Bounds on the strength of the ¹A′ → ¹A″ line of FNS

FNS lies in the yz plane, with z pointing from N to S and F on the +y side. It has F–N = 1.41 Å, N–S = 1.56 Å and ∠FNS = 112°. Ĥ is the Coulomb Hamiltonian of 14 electrons (18 more are frozen) in 10 orbitals: 9a′² 10a′² 2a″² 11a′² 12a′² 3a″² 13a′² of Hartree–Fock (RHF) in cc-pVDZ, and the 3 virtual combinations closest to the STO-3G space. Its rounded integrals define a finite-basis problem, not the continuum one. Energies are in mEh, with totals counted from E(RHF) = −551.275 Eh. The Fock levels are 9a′ −875 (42% on S), 10a′ −715 (73% on F), 2a″ −702 (83% on F), 11a′ −682 (41% on S), 12a′ −540 (49% on N), 3a″ −484 (49% on S), 13a′ −405 (84% on S), 4a″ 56, 14a′ 317 (55% on N) and 15a′ 434 (55% on S). Percentages are uncertified weights of orbitals on atoms and, below, of vectors in excitations i → a of the RHF determinant (only the largest are listed). The active orbitals are then relaxed to minimize the mean energy of the two states below (CASSCF), and keep their names.

ψ₀ is the lowest of 2528 ¹A′ states and ψ₁ the lowest of 2422 ¹A″ states (in Cs), ω above it. Bound T = |⟨ψ₁|Σx|ψ₀⟩|, with the sum over electrons, in bohr, and this component's oscillator strength f = ⅔ωT² (ω in Eh), given sharp floors under the next level of each symmetry. The trial pairs φ₀, φ₁ start from the determinant with RHF's occupations and its best combination of single excitations (rank 0/1), and are improved by the Ritz method in their Krylov spaces. Bounds are rounded outwards. Widths are taken from the printed bounds; other table entries, intermediate steps and diagnostics use unrounded values.

As an exception, the bounds on f come from the printed ones on T and ω. The sines s₀ and s₁ and the margin e are rounded up, and the percentage after “at least” down.

ψ₁ is 85% 13a′ → 4a″ and 7.3% 3a″ 13a′ → 4a″². The second levels, rounded down and proved by untimed Cholesky factorizations, are β = 87 for ¹A′ (53% 13a′² → 4a″²) and 44 for ¹A″ (81% 12a′ → 4a″). Filling the highest eigenvalues of x in these orbitals, 1.01, 0.29, 0.08, 0, 0, 0 and 0, with 14 electrons gives ‖Σx‖ ≤ 2.8.

A trial state with mean energy E and spread σ is within an angle tan θ ≤ σ/(β − E) of its target; call the resulting sines s₀ and s₁. Let t = |⟨φ₁|Σx|φ₀⟩|, and let Δ_j = √(‖Σx φ_j‖² − t²) be the size of whatever else the operator makes of φ_j. Splitting each ψ along and across its φ, Cauchy–Schwarz puts T within e = s₁Δ₀ + s₀Δ₁ + s₀s₁‖Σx‖ of t cos θ₀ cos θ₁.

At Krylov 24, tan θ₀ ≤ 0.1309/(87 + 120.1560) and tan θ₁ ≤ 1.411/(44 + 37.3451), so s₀ = 0.000632 and s₁ = 0.0174. There t = 0.06682, Δ₀ = 1.19 (61% 9a′ → 4a″ and 25% 11a′ → 4a″) and Δ₁ = 0.866 (48% 9a′ 13a′ → 4a″² and 19% 11a′ 13a′ → 4a″²). So e = 0.0174×1.19 + 0.000632×0.866 + 0.000632×0.0174×2.8 ≈ 0.0213, and T lies between 0.9998×0.06682 − e and 0.06682 + e, in [0.045, 0.089]. Temple's corrections σ²/(β − E) are 8.27×10⁻⁵ and 0.0245, which put ω in [82.786, 82.811] about E₁ − E₀ = 82.8109.
trial pair | dimensions | ms | t | Δ₀ | Δ₁ | s₀ | s₁ | T | ω | f
rank 0/1 | 1/9 | 0.6 | 0.09794 | 1.28 | 0.986 | no bound, as E > β | – | – | – | –
Krylov 2 | 2/2 | 29 | 0.09761 | 1.21 | 0.955 | 0.707 | 0.963 | [0, 3.9] | [−546, 272] | ≤ 2.8
Krylov 4 | 4/4 | 58 | 0.08604 | 1.19 | 0.924 | 0.352 | 0.748 | [0, 2.1] | [−6, 116] | ≤ 0.35
Krylov 6 | 6/6 | 88 | 0.07603 | 1.19 | 0.901 | 0.219 | 0.594 | [0, 1.4] | [42, 96] | [0, 0.13]
Krylov 8 | 8/8 | 120 | 0.07214 | 1.19 | 0.886 | 0.111 | 0.362 | [0, 0.72] | [71, 87] | [0, 0.031]
Krylov 12 | 12/12 | 170 | 0.07400 | 1.19 | 0.870 | 0.0273 | 0.193 | [0, 0.35] | [80.1, 83.5] | [0, 0.0069]
Krylov 16 | 16/16 | 230 | 0.07144 | 1.19 | 0.866 | 0.00937 | 0.140 | [0, 0.25] | [81.3, 83.0] | [0, 0.0035]
Krylov 24 | 24/24 | 330 | 0.06682 | 1.19 | 0.866 | 0.000632 | 0.0174 | [0.045, 0.089] | [82.786, 82.811] | [0.00011, 0.00044]

At Krylov 24, 97% of e comes from the upper state's angle alone; the upper state is 81 below its β, and the lower one 207. T's interval, of first order in the errors, is 66% of its middle wide, while ω's, of second order, is 0.030%. This space has no diffuse or outer correlating orbitals, so the real line can lie far from the model's. The starting pair gives f = 0.000516, at least 17% too high.